Delsarte–Yudin bounds for 53 particles on the sphere S² with the image-screened repulsion 1/r − 1/√(r² + 0.0625)

N = 53 classical particles lie on the unit sphere in ℝ³, and r is the chord between two. The energy E sums 1/r − 1/√(r² + 0.0625) over all 1378 pairs, and E₀ is its minimum.

Bounds are rounded outwards (lower ones down, upper ones up). Gaps come from the printed bounds, and shares of the gap are rounded so that they add up.

Write 1/r − 1/√(r² + 0.0625) as f(t), with t = x·y = 1 − r²/2. The zonal polynomials of S² are P₁ = t, P₂ = (3t² − 1)/2, P₃ = (5t³ − 3t)/2, P₄ = (35t⁴ − 30t² + 3)/8, P₅ = (63t⁵ − 70t³ + 15t)/8, P₆ = (231t⁶ − 315t⁴ + 105t² − 5)/16, … By the addition theorem, each structure factor S_k = 1 + (2/53) Σ_pairs P_k(t) is a sum of squares. For h = Σ c_k P_k,
E = 1404.5 c₀ − 26.5 h(1) + Σ_pairs (f − h) + 26.5 Σ_(k≥1) c_k S_k,
so E₀ ≥ 1404.5 c₀ − 26.5 h(1) if h ≤ f and c₁, c₂, … ≥ 0.

Where should h touch f? The uniform moments are ⟨t^j⟩ = 0, 1/3, 0, 1/5, 0, 1/7, 0, 1/9, 0, … If S₁ to S_m vanished, a particle's 52 partners would have Σ t^j = 53⟨t^j⟩ − 1 = −1, 50/3, −1, 48/5, −1, 46/7, −1, 44/9, −1, … up to j = m. Rule m, the Gauss or Radau quadrature for these sums, puts w partners at each root t of a polynomial. As f's derivatives are nonnegative, its Hermite interpolant there is an h ≤ f. Each has c_k ≥ 0, and proves E₀ ≥ 26.5 Σ w f. The last column is the rule's own 1 + Σ w P_(m+1)(t), which no real configuration can make negative. The table skips some m, and its entries are calculated from the unrounded t and w.
m | polynomial | t (w) | f(t) | lower bound | S_(m+1)
1 | 52t + 1 | −0.019 (52) | 0.01050 | 14.4 | −25
2 | (t + 1)(153t − 47) | −1 (12.99), 0.307 (39.02) | 0.003861, 0.01853 | 20.4 | −27
3 | 147t² + 6t − 47 | −0.586 (25.95), 0.545 (26.05) | 0.005450, 0.03429 | 27.4 | −19
4 | (t + 1)(235t² − 82t − 47) | −1 (5.76), −0.306 (26.57), 0.655 (19.67) | 0.003861, 0.007276, 0.05097 | 32.2 | −19
5 | 220t³ + 15t² − 126t − 3 | −0.780 (14.37), −0.024 (23.01), 0.736 (14.62) | 0.004592, 0.01043, 0.07471 | 37.0 | −15
7 | 1295t⁴ + 140t³ − 1050t² − 60t + 99 | −0.865 (8.94), −0.359 (16.78), 0.302 (16.84), 0.815 (9.44) | 0.004283, 0.006852, 0.01831, 0.1236 | 43.13 | −12
9 | 1764t⁵ + 315t⁴ − 1820t³ − 210t² + 360t + 15 | −0.910 (6.01), −0.558 (12.16), −0.041 (14.5), 0.480 (12.39), 0.851 (6.95) | 0.004134, 0.005598, 0.01017, 0.02817, 0.1662 | 46.20 | −8.5
11 | 3927t⁶ + 1386t⁵ − 4725t⁴ − 1260t³ + 1365t² + 210t − 55 | −0.938 (4.15), −0.690 (8.78), −0.300 (11.52), 0.148 (11.83), 0.563 (9.77), 0.864 (5.96) | 0.004045, 0.004961, 0.007324, 0.01369, 0.03628, 0.1880 | 47.196 | −3.0
12 | (t + 1)(4719t⁶ + 594t⁵ − 5445t⁴ − 540t³ + 1485t² + 90t − 55) | −1 (0.87), −0.882 (5.2), −0.617 (8.69), −0.243 (10.85), 0.178 (11.14), 0.572 (9.39), 0.865 (5.87) | 0.003861, 0.004228, 0.005298, 0.007826, 0.01443, 0.03743, 0.1899 | 47.262 | 3.6
At m = 13, the rule has a root outside (−1, 1). Rule 12 has S₁₄ = 13, S₁₅ = −4.0, S₁₆ = −2.6, S₁₇ = 0.78, S₁₈ = 0.038.

For an explicit h of degree 5, round the nodes to −0.8, −0.8, 0, 0, 0.7, 0.7 (doubled where h is tangent). Calculated unrounded and shown to 4 decimals, f's divided differences are
order 0: 0.0045, 0.0045, 0.0108, 0.0108, 0.0624, 0.0624
order 1: 0.0037, 0.0078, 0.0159, 0.0737, 0.2972
order 2: 0.0051, 0.0101, 0.0825, 0.3192
order 3: 0.0062, 0.0483, 0.3381
order 4: 0.028, 0.1932
order 5: 0.1101
h = 0.0045 + 0.0037(t + 0.8) + 0.0051(t + 0.8)² + 0.0062(t + 0.8)²t + 0.028(t + 0.8)²t² + 0.1101(t + 0.8)²t²(t − 0.7)
= 0.0108 + 0.0159t − 0.0163t² − 0.0018t³ + 0.1272t⁴ + 0.1101t⁵
= 0.0308 + 0.0621 P₁ + 0.0618 P₂ + 0.0482 P₃ + 0.0291 P₄ + 0.014 P₅.
Here f − h = (t + 0.8)²t²(t − 0.7)² f⁽⁶⁾(ξ)/720 ≥ 0, h(1) = 0.246 and E₀ ≥ 36.

Rule 12 violates S₁₅ ≥ 0. Linear programs go further, with h ≤ f proved in interval arithmetic.
degree | k > 12 held at S_k ≈ 0 | nearest shells t (w) with w ≥ 0.01, uncertified | lower bound | next S_k ≤ −0.002 (k ≤ 34) | seconds
15 | 15 | 0.182 (11.03), 0.573 (9.36), 0.865 (5.86) | 47.266 | S₁₆ = −6.7 | 0.1
16 | 15, 16 | 0.195 (10.49), 0.575 (9.24), 0.865 (5.85) | 47.276 | S₁₇ = −6.3 | 0.1
17 | 15, 16, 17 | 0.228 (8.59), 0.579 (9.01), 0.865 (5.83) | 47.288 | S₁₈ = −6.1 | 0.1
18 | 15, 16, 17, 18 | 0.304 (4.93), 0.585 (8.6), 0.866 (5.8) | 47.302 | S₁₉ = −5.7 | 0.2
34 | 15, 16, 17, 18, 19, 20, 21, 22, 25, 26, 29, 30, 31, 32, 33, 34 | 0.503 (5.2), 0.621 (4.96), 0.866 (5.71) | 47.334 | – | 0.3

The best of 1000 numerical descents has, numerically, the point group C2v and 17 kinds of site, with t from −1 to 0.890. Its verified energy gives 47.334 ≤ E₀ ≤ 47.568. Relative to the upper bound, the gap is 70% at degree 1, 57% at 2, 42% at 3, 32% at 4, 22% at 5, 9.3% at 7, 2.9% at 9, 0.78% at 11, 0.64% at 12, 0.63% at 15, 0.61% at 16, 0.59% at 17, 0.56% at 18 and 0.49% at 34.

Of the remaining gap of 0.234, Σ (f − h) supplies 44.6% (all shares are uncertified, and from unrounded values). Here the trial's pairs are assigned to the relaxed optimum's nearest shell in t, for the first 7 of 15:
r | partners, relaxed | partners, trial | share of gap
0.517 | 5.71 | 5.89 | 43.3%
0.871 | 4.96 | 5.13 | 0.9%
0.997 | 5.20 | 5.4 | 0.4%
1.271 | 7.98 | 7.51 | under 0.1%
1.401 | 4.06 | 2.98 | under 0.1%
1.472 | 0.50 | 2.26 | under 0.1%
1.591 | 6.58 | 4.68 | under 0.1%
The S_k supply 55.4%, with 17.9% from those that the next table leaves out. Forbidding P_k at degree 34 adds the last column to the relative gap. A 0 means zero within the solvers' tolerance.
k | c_k | relaxed S_k | trial S_k | share of gap | loss
1 | 0.115 | 0 | 6.8×10⁻⁸ | under 0.1% | 84%
2 | 0.142 | 0 | 0.00028 | 0.4% | 65%
8 | 0.0395 | 0 | 0.011 | 4.9% | 7.1%
9 | 0.0235 | 0 | 0.036 | 9.7% | 4.1%
10 | 0.0121 | 0 | 0.034 | 4.6% | 2.0%
11 | 0.00502 | 0 | 0.017 | 1.0% | 0.77%
12 | 0.00133 | 0 | 0.97 | 14.7% | 0.033%
13 | 0 | 7.2 | 6.3 | 0% | 0
14 | 0 | 4.3 | 3.1 | 0% | 0
15 | 0.000498 | 0 | 0.39 | 2.2% | 0.074%

No slack term can exceed the gap, so a ground state has every r ≥ 0.3 (by interval bounds on the last f − h; the trial's least is 0.470) and S₁ ≤ 0.234/(26.5c₁) ≤ 0.077, or |Σx| ≤ 2.1.